Stability against breakup of a biexciton with hole masses 5 and 3 and electron masses 5 and 1 in a plane

Four point charges move in a continuous plane, with H = Σ pᵢ²/2mᵢ + Σᵢ<ⱼ qᵢqⱼ/rᵢⱼ and ħ = 1. Particles 1 to 4 have charges +1, −1, +1, −1 and masses 5, 5, 3, 1. E is the bottom of the spectrum, at zero total momentum. Labels such as 12 name groups of particles. Is there a bound state, and by how much?

All bounds are rounded outwards (lower ones down, upper ones up), with T and the required −V rounded up. Percentages come from the printed numbers and, except the first trial function's, are rounded down.

By the HVZ theorem the continuum starts at the lowest breakup into two fragments. A trial energy proves binding only against lower bounds on those. A fragment with no attraction counts as 0, and a pair with attraction −g/r and ν = 1/mᵢ + 1/mⱼ has −2g²/ν. Triples are bounded below by a verified local energy (Barta) or by their pairs. Upper bounds come from Gaussians or from their own breakups. Rounded outwards:
12: g = 1, ν = 0.4, energy −5
14: g = 1, ν = 1.2, energy [−1.6667, −1.6666]
23: g = 1, ν = 8/15, energy −3.75
34: g = 1, ν = 4/3, energy −1.5
123: [−5.1376, −5.1074], at least 2.1% below its pair 12
124: [−5.0075, −5.0000], not shown to be below its pair 12
134: [−1.8659, −1.8509], at least 11% below its pair 14
234: [−3.7579, −3.7500], not shown to be below its pair 23

The breakups are:
fragments | their charges | energy
12 + 34 | 0, 0 | −6.5
14 + 23 | 0, 0 | [−5.4167, −5.4166]
123 + 4 | +1, −1 | [−5.1376, −5.1074]
124 + 3 | −1, +1 | [−5.0075, −5.0000]
234 + 1 | −1, +1 | [−3.7579, −3.7500]
134 + 2 | +1, −1 | [−1.8659, −1.8509]
13 + 24 | +2, −2 | 0
The lowest is 12 + 34.

A first trial function is exp(−Σ aᵢⱼrᵢⱼ²), with a₁₂ = 9.8, a₁₄ = 0.0074, a₂₃ = 0.037, a₃₄ = 0.88 and the rest zero. Its kinetic energy is Σaν ≈ (9.8 × 0.4 + 0.0074 × 1.2 + 0.037 × 8/15 + 0.88 × 4/3) ≈ 5.12. Each ⟨1/r⟩ is √(2π/Ω), where Ω is the pair's resistance in a network of conductances aᵢⱼ: Ω₁₂ = 0.1020, Ω₁₃ = 22.62, Ω₁₄ = 23.38, Ω₂₃ = 22.56, Ω₂₄ = 23.31, Ω₃₄ = 1.128. The potential energy is −7.849 + 0.5270 − 0.5184 − 0.5277 + 0.5192 − 2.360 ≈ −10.21. The total, about −5.09, is 22% short of −6.5000.

Sums of such Gaussians, with every aᵢⱼ locally optimized as a random search adds terms, under a growing cap on their widths, give in ball arithmetic the upper bounds U. Margins are relative, and rounded down.
Gaussians | U | margin below −6.5000 | seconds
1 | −5.09 | −21.7% | 0.05
3 | −6.15 | −5.39% | 0.2
8 | −6.44 | −0.924% | 0.4
20 | −6.6307 | 2.01% | 0.9
60 | −6.6989 | 3.06% | 1.9
200 | −6.7071 | 3.18% | 7.6

U first passes −6.5000 with 20 Gaussians. The system is bound, by at least 0.207. A separate splitting of H into triples gives E ≥ −7.586, so the binding energy is at most 1.09.

In the last trial state (⟨1/r⟩ is rounded so as to raise the energy, and ⟨r⟩ is uncertified):
pairs | qᵢqⱼ | ⟨1/r⟩ | ⟨r⟩ | ⟨r⟩ of the pair alone
12 | −1 | 8.8611 | 0.243 | 0.200
13 | +1 | 2.3605 | 0.715 | –
14 | −1 | 2.2377 | 0.860 | 0.600
23 | −1 | 3.6982 | 0.654 | 0.267
24 | +1 | 1.9182 | 0.880 | –
34 | −1 | 2.8957 | 0.671 | 0.667
Its potential energy is thus V ≤ −13.414, and its kinetic energy is found to be T ≤ 10.588/m₁ + 11.866/m₂ + 2.8653/m₃ + 1.2616/m₄. For other masses the same state, best dilated, gives E ≤ −V²/(4T). That proves binding if it's below each breakup whose fragments don't have opposite charges, since a 1/r tail binds any that do. For example:
change | T | E ≤ | those breakups ≥ | verdict
m₁ × 0.8 | 7.2369 | −6.215 | −5.945 (12 + 34) | bound
m₁ × 1.25 | 6.2840 | −7.158 | −7.056 (12 + 34) | bound
m₂ × 0.8 | 7.3008 | −6.161 | −5.945 (12 + 34) | bound
m₂ × 1.25 | 6.2329 | −7.217 | −7.056 (12 + 34) | bound
m₃ × 0.8 | 6.9463 | −6.475 | −6.412 (12 + 34) | bound
m₃ × 1.25 | 6.5165 | −6.903 | −6.579 (12 + 34) | bound
m₄ × 0.8 | 7.0229 | −6.405 | −6.264 (12 + 34) | bound
m₄ × 1.25 | 6.4552 | −6.968 | −6.765 (12 + 34) | bound
At the original masses it's enough that −V ≥ 13.206 > √(4 × 6.7075 × 6.5000). The repulsions add up to at most 4.279 and can only raise thresholds, so they could all be 4.8% stronger.